Rydberg blockade on a 21-site patch of the kagome lattice, at detuning Δ = 4

21 atoms sit on a triangular grid of spacing 1 (dots are empty):
 .   .   .   1
   .   .   2   .
 3   4   5   .
   .   6   .   7
 .   8   9  10
   .   .  11   .
 .  12  13  14
   .  15   .  16
17  18  19   .
   .   .  20   .
 .   .   .  21
A radius of 1.3 blockades 26 pairs. No such pair may be doubly excited. In units of half the Rabi frequency, H = −Σ σˣᵢ − Δk on the allowed configurations, where k counts excited atoms and Δ = 4. Bound the lowest energy E₀.

Bounds, including those on Hψ/ψ, ⟨k⟩ and the cliques' levels, are rounded outwards (lower ones down, upper ones up). Widths come from the printed bounds.

Keeping the blockade only inside the cliques {1,2}, {3}, {4,5,6}, {7,10}, {8,9}, {11,13,14}, {12}, {15,18,19}, {16}, {17}, {20,21} enlarges the space, which can only lower the energy. Each clique is then a superatom whose drive grows as √size, with lowest level −(4 + √(16 + 4×3))/2 > −4.646, −(4 + √(16 + 4×2))/2 > −4.45 and −(4 + √(16 + 4×1))/2 > −4.237, so E₀ ≥ −3×4.646 − 4×4.45 − 4×4.237 = −48.686.

Off-diagonal elements are ≤ 0, so E₀ ≥ min Hψ/ψ for any ψ > 0 (Barta). The N(k) configurations with k excitations leave at most F(k) atoms free to be excited. Take ψ = 2.3ᵏ. Then Hψ/ψ (last column) is lowest for an excited set that leaves the most free:
k | N | such a set | its free atoms | F | −k/2.3 − 4k − 2.3F ≥
0 | 1 | {} | {1…21} | 21 | −48.3
1 | 21 | {1} | {3…21} | 19 | −48.14
2 | 184 | {1,3} | {5…21} | 17 | −47.97
3 | 882 | {1,3,5} | {7…21} | 15 | −47.81
4 | 2550 | {1,3,5,7} | {8,9,11…21} | 13 | −47.64
5 | 4619 | {1,3,5,7,8} | {11…21} | 11 | −47.48
6 | 5260 | {1,3,5,7,8,16} | {11,12,13,15,17…21} | 9 | −47.31
7 | 3665 | {1,3,5,7,8,11,16} | {12,15,17…21} | 7 | −47.15
8 | 1466 | {1,3,5,7,8,11,12,16} | {17…21} | 5 | −46.98
9 | 302 | {1,3,5,7,8,11,12,16,17} | {19,20,21} | 3 | −46.82
10 | 29 | {1,3,5,7,8,11,12,16,17,19} | {21} | 1 | −46.65
11 | 1 | {1,3,5,7,8,11,12,16,17,19,21} | {} | 0 | −48.79
So this ψ gives E₀ ≥ −48.79. From above, ψ = 9.7ᵏ weights the rows by N×94.09ᵏ, mostly k = 9 (2.5%), k = 10 (22.9%) and k = 11 (74.4%). The unrounded weights give ⟨k⟩ ≥ 10.7158, so E₀ ≤ −(4 + 2/9.7)⟨k⟩ ≤ −45.07.

Now let ψ be any function of k. Barta gives E₀ ≥ −47.32 if every ratio r(k) = ψ(k+1)/ψ(k) has F(k)r(k) ≤ 47.32 − 4k − k/r(k−1). Rounding each down:
  r(0) = 47.32/21 → 2.253
  r(1) = (47.32 − 4 − 1/2.253)/19 → 2.256
  r(2) = (47.32 − 8 − 2/2.256)/17 → 2.26
  r(3) = (47.32 − 12 − 3/2.26)/15 → 2.266
  r(4) = (47.32 − 16 − 4/2.266)/13 → 2.273
  r(5) = (47.32 − 20 − 5/2.273)/11 → 2.283
  r(6) = (47.32 − 24 − 6/2.283)/9 → 2.299
  r(7) = (47.32 − 28 − 7/2.299)/7 → 2.325
  r(8) = (47.32 − 32 − 8/2.325)/5 → 2.375
  r(9) = (47.32 − 36 − 9/2.375)/3 → 2.51
  r(10) = (47.32 − 40 − 10/2.51)/1 → 3.335
and finally 47.32 − 44 − 11/3.335 ≈ 0.022 ≥ 0. This is a tridiagonal eigenproblem with squared off-diagonals (k+1)F(k) = 21, 38, 51, 60, 65, 66, 63, 56, 45, 30, 11. Rayleigh's upper bound replaces F(k) by its mean (k+1)N(k+1)/N(k), giving 21, 2²×184/21 ≈ 35.0, 3²×882/184 ≈ 43.1, 4²×2550/882 ≈ 46.3, 5²×4619/2550 ≈ 45.3, 6²×5260/4619 ≈ 41.0, 7²×3665/5260 ≈ 34.1, 8²×1466/3665 ≈ 25.6, 9²×302/1466 ≈ 16.7, 10²×29/302 ≈ 9.60, 11²×1/29 ≈ 4.17.

Or each excited atom brings its own factor:
atoms | neighbours | factor | true occupation ≈
1, 21 | 1: {2} | 3.88 | 0.95
3, 17 | 3: {4} | 3.9 | 0.95
7, 16 | 7: {10} | 3.89 | 0.95
2, 20 | 2: {1,5} | 0.51 | 0.0002
8, 12 | 8: {6,9} | 3.87 | 0.95
4, 18 | 4: {3,5,6} | 0.36 | 0.0002
5, 19 | 5: {2,4,6} | 3.88 | 0.95
10, 14 | 10: {7,9,11} | 0.42 | 0.0002
6, 15 | 6: {4,5,8,9} | 0.36 | 0.0002
9, 13 | 9: {6,8,10,11} | 0.42 | 0.0002
11 | 11: {9,10,13,14} | 3.87 | 0.95
Of the 18,980 configurations, none is worse than the first of these three:
  none excited, all free: −4×3.88 − 2×0.51 − 2×3.9 − 4×0.36 − 2×3.89 − 3×3.87 − 4×0.42 ≥ −46.850
  {3} excited, {1,2,5…21} free: −4 − 1/3.9 − 4×3.88 − 2×0.51 − 3×0.36 − 2×3.89 − 3×3.87 − 4×0.42 − 3.9 ≥ −46.847
  {3,17} excited, {1,2,5…16,19,20,21} free: −8 − 2/3.9 − 4×3.88 − 2×0.51 − 2×0.36 − 2×3.89 − 3×3.87 − 4×0.42 ≥ −46.843
So E₀ ≥ −46.850, against −48.79 with one factor.

Barta's and Rayleigh's bounds, each optimized separately, with parameters counted after symmetry and widths relative to the 2.60325 that driving provably gains below −44:
  ψ(k), from the two tridiagonal eigenvalues (11 parameters): [−47.3114, −45.0892], 85%
  a factor per excited atom (11 parameters, 0.2 s): [−46.8328, −46.6030], 8.8%
  × a function of k (21 parameters, 0.3 s): [−46.6590, −46.6031], 2.1%
  × a factor per free atom (28 parameters, 3 s): [−46.6044, −46.6032], 0.046%
  × pair factors at distance 2 in the blockade graph (39 parameters, 5 s): [−46.60406, −46.60325], 0.031%
  eigenvector (all 18,980 configurations): [−46.60326, −46.60325]

Eigenvectors also give E₀ ≥ −44.0086 at Δ = 3.75 and −49.214 at 4.25. By concavity in Δ, the ground state's ⟨k⟩ lies between 4(46.60325 − 44.0086) = 10.3786 and 4(49.214 − 46.60325) = 10.443. So a measurement finds the one maximum independent set with probability ≥ ⟨k⟩ − 10 ≥ 0.3786 (numerically 0.55).